Stretching zero-point energy of CaOH

Consider the 2 bonds of CaOH, leaving out all other motion: 1 is Ca–O (1.980 Å, a = 1.45 Å⁻¹); 2 is O–H (0.954 Å, a = 2.31 Å⁻¹). With Δrᵢ a bond's extension and aᵢ its Morse parameter, let xᵢ = aᵢΔrᵢ ∈ ℝ, pᵢ = −i∂/∂xᵢ and yᵢ = 1 − exp(−xᵢ). Wilson's kinetic matrix and B3LYP/def2-TZVPP force constants, rounded and without couplings under 0.4%, give symmetric matrices g and f. In cm⁻¹, H = p·gp + y·fy, with

p·gp = 3.1p₁² + 94.9p₂² − 7.1p₁p₂,
y·fy = 33300y₁² + 41400y₂² + 1100y₁y₂.

Bound its lowest eigenvalue E. All claims are about this model, not about experiment.

Bounds, including any figure marked "at least" or "at most", are rounded outwards (lower ones down, upper ones up); within lower bounds, ε and d·η/2 are rounded up, and the bonds' energies down, while the full N is shrunk slightly. The percentages below come from the printed numbers.

Uncoupled, each bond would be a Morse oscillator with energy √(gᵢᵢfᵢᵢ) − gᵢᵢ/4, in all 320.519 + 1958.410 = 2278.929. Since |2gᵢⱼpᵢpⱼ| ≤ ε(gᵢᵢpᵢ² + gⱼⱼpⱼ²) for ε = |gᵢⱼ|/√(gᵢᵢgⱼⱼ), and likewise for f, paying for the cross terms leaves the shares (0.793, 0.793) of the gᵢᵢ and (0.985, 0.985) of the fᵢᵢ. So E ≥ 283.34 + 1733 = 2016.34, and with one quantum in bond 1 the next level is at least 2579.34.

Completing a square with any vector field F(x) gives p·gp ≥ div F − F·g⁻¹F. Take F = N(y − η) for a matrix N with diagonal d, so that div F = Σdᵢ(1 − yᵢ), and put η = f⁻¹d/2. What remains is a quadratic form, and

E ≥ tr N − d·η/2 whenever f − Nᵀg⁻¹N ⪰ 0.

For N = diag(243.3, 1890.2) that matrix has the pivots 13400, 3.53, and E ≥ 2133.5 − 21.94. The choice N = √(gf) makes the matrix vanish. Its trace is half the sum of the harmonic frequencies 628.6, 3964.5, which before their rounding is at least 2296.555. It has d = (315.37, 1981.18) and η = (0.00434, 0.0239), whose unrounded values give d·η/2 ≤ 24.330. A rounded version that passes the test exactly is N = [315.37, −63.25; −28.75, 1981.17], which gives 2272.210.

From above, take the product of exp(−bᵢ(1 − mᵢ)xᵢ + bᵢyᵢ), with b = (103.6, 20.89) and means ⟨y⟩ = m = (0.00443, 0.0239). Its energy is 1127.41 (kinetic) + 1127.22 (variances) + 24.42 (m·fm). Ritz's method multiplies it by polynomials in y. Each distance below is to the best opposite bound, 2272.2395 or 2272.2411, relative to the anharmonic correction 24.330.

method | bound | distance | time
N diagonal | ≥ 2111.56 | 660% | 20 ms
N full (4 entries) | ≥ 2272.225 | 0.066% | 3 ms
degree 0 (1 function) | ≤ 2279.1 | 28% | 10 ms
degree 2 (6 functions) | ≤ 2272.40 | 0.66% | 10 ms
degree 4 (15 functions) | ≤ 2272.2431 | 0.015% | 10 ms
degree 6 (28 functions) | ≤ 2272.2411 | 0.0066% | 10 ms

Temple's inequality, with the variance 0.4426 at degree 6 and the next level's bound 2579.34, gives E ≥ 2272.2395. That beats the full N. So 2272.2395 ≤ E ≤ 2272.2411 for CaOH, and the uncoupled value is too high by at least 6.6.

Relative to the diagonal, bonds 1 and 2 are coupled by −0.207 in g and 0.015 in f, and their y's have correlation −0.078 in the Ritz state. Ignoring it costs at most 170 from below (N diagonal) and at most 6.9 from above (a product).

For other masses, recalculate the full N, and the Ritz value at degree 6 with b and m adapted to the new g. A deuteron on bond 2 makes g₂₂ = 50.31 and 1739.299 ≤ E ≤ 1739.327.

Gaps and ratios use the printed bounds unless stated. Intermediate decimals and uncertified values are each rounded from full precision. The final lower bound is from Temple's inequality. The rounded N that is printed proves less.